Barta's bound for the XY model on an 18-site fragment of the simple cubic lattice

For 18 spins 1/2, H = Σ (SᵢˣSⱼˣ + SᵢʸSⱼʸ) over 28 bonds: 1–2, 1–8, 2–3, 2–4, 2–9, 3–10, 4–12, 5–6, 5–8, 6–7, 6–9, 6–14, 7–10, 8–9, 8–11, 8–15, 9–10, 9–12, 9–16, 10–13, 10–17, 11–12, 12–13, 12–18, 14–16, 15–16, 16–17, 16–18. Bound the lowest energy E with total Sᶻ = 0, and the step from E to the lowest energy with Sᶻ = 1.

Bounds are rounded outwards (lower ones down, upper ones up) unless marked “about”, and the stars' minima are rounded down. Errors and the step's range come from the printed bounds.

Rotating the sublattice {2,6,8,10,12,16} by π about z (Marshall) makes every exchange element −1/2, so E ≥ min Hψ/ψ for any ψ > 0 on the 48,620 configurations with 9 spins down. If a counts antiparallel bonds, ψ = 1 has Hψ/ψ = −0.5a. As a is at most 23 and averages 28×2×9×9/(18×17) = 252/17, −11.5 ≤ E ≤ −7.411.

Take ψ = tᵃ with t = 1.12. Exchanging an antiparallel bond's spins adds −½t^(the change in a) to the diagonal energy. The worst configuration at each a:
a | configurations | down spins of the worst | Hψ/ψ
23 | 8 | {1,3,4,5,7,9,11,13,16} | −½(4t⁻¹ + 2t⁻² + 9t⁻³ + 4t⁻⁴ + 3t⁻⁵ + t⁻⁶) ≥ −8.162
22 | 362 | {1,3,4,6,8,10,12,14,16} | −½(3 + 2t⁻² + 12t⁻³ + t⁻⁴ + 4t⁻⁵) ≥ −8.021
21 | 284 | {1,2,5,7,10,11,12,14,16} | −½(2t + 2 + 2t⁻¹ + 4t⁻² + 11t⁻³) ≥ −8.523
20 | 582 | {1,4,6,9,10,11,13,15,16} | −½(2t + 2 + 8t⁻¹ + 4t⁻² + 4t⁻³) ≥ −8.710
19 | 1996 | {1,3,4,6,7,11,13,15,16} | −½(t² + 3t + 1 + 9t⁻¹ + 4t⁻² + t⁻³) ≥ −8.776
18 | 3150 | {3,4,5,8,9,10,12,14,16} | −½(2t² + 2t + 4 + 10t⁻¹) ≥ −8.839
17 | 5408 | {3,4,6,8,9,10,12,14,15} | −½(t³ + t² + 5t + 4 + 6t⁻¹) ≥ −8.809
16 | 6682 | {2,3,6,7,9,11,12,15,16} | −½(2t³ + 2t² + 6t + 2 + 4t⁻¹) ≥ −8.806
15 | 7816 | {1,2,8,9,10,11,13,14,16} | −½(t⁴ + 2t³ + 2t² + 5t + 1 + 4t⁻¹) ≥ −8.532
14 | 7872 | {2,4,6,7,9,11,12,15,16} | −½(t⁵ + 3t³ + 3t² + 4t + 1 + 2t⁻¹) ≥ −8.504
13 | 6164 | {4,6…10,12,13,15} | −½(t⁵ + t⁴ + 4t³ + 2t² + 2t + 1 + 2t⁻¹) ≥ −8.246
12 | 4610 | {1,3,7,8,10,11,13,14,15} | −½(2t⁵ + 5t³ + 3t² + t + 1) ≥ −8.217
11 | 2132 | {6…13,15} | −½(t⁶ + t⁵ + 6t³ + t² + t + 1) ≥ −7.771
10 | 1248 | {1,3,5,8,10,11,13,15,17} | −½(t⁷ + t⁵ + t⁴ + 5t³ + 2t²) ≥ −7.540
9 | 216 | {5…13} | −½(t⁷ + t⁶ + t⁴ + 6t³) ≥ −7.094
8 | 90 | {1,2,3,5…10} | −½(2t⁷ + 2t⁴ + 4t³) ≥ −6.595
So E ≥ −8.839. Raising t worsens the row a = 17, and lowering it a = 18. Numerically, those values of a hold 18% and 14% of the true state's weight.

For comparison, a star of d bonds with Sᶻ = m has its lowest level at −Δ/4 − ½√((d+1)²/4 + (Δ² − 1)m²) if |m| ≤ (d − 1)/2, where Δ = 0 is the zz coupling. Its polarized states, at Δd/4, lie higher. H is the sum of the stars of 4 and 5 bonds around {2,6,8,10,12,16}, with the minima −½√(2.5² − 1×0.5²) and −6/4, so E ≥ −2×1.225 − 4×1.5 = −8.45.

The eigenvector certifies −7.89669 ≤ E ≤ −7.89668. Barta's and Rayleigh's bounds, each optimized, with parameters counted after symmetry and errors relative to that upper end:
  tᵃ (1 parameter, 0.1 s): −8.836 (12%) and −7.804 (1.2%)
  a factor per bond (10 parameters, 0.2 s): −8.559 (8.4%) and −7.846 (0.64%)
  + pairs at distance 2 (30 parameters, 0.6 s): −8.099 (2.6%) and −7.8929 (0.048%)
  + all pairs (44 parameters, 2 s): −8.021 (1.6%) and −7.8952 (0.019%)
Rayleigh's best t is about 1.135, and at its unrounded value Barta's bound is about −8.92.

With 8 spins down, such functions give [−7.983, −7.817]. So by them alone the step lies between −7.983 + 7.8952 = −0.0878 and −7.817 + 8.021 = 0.204, which doesn't even show its sign. That sector's eigenvector certifies [−7.81986, −7.81985], and the two eigenvectors narrow the difference to [0.07682, 0.07684].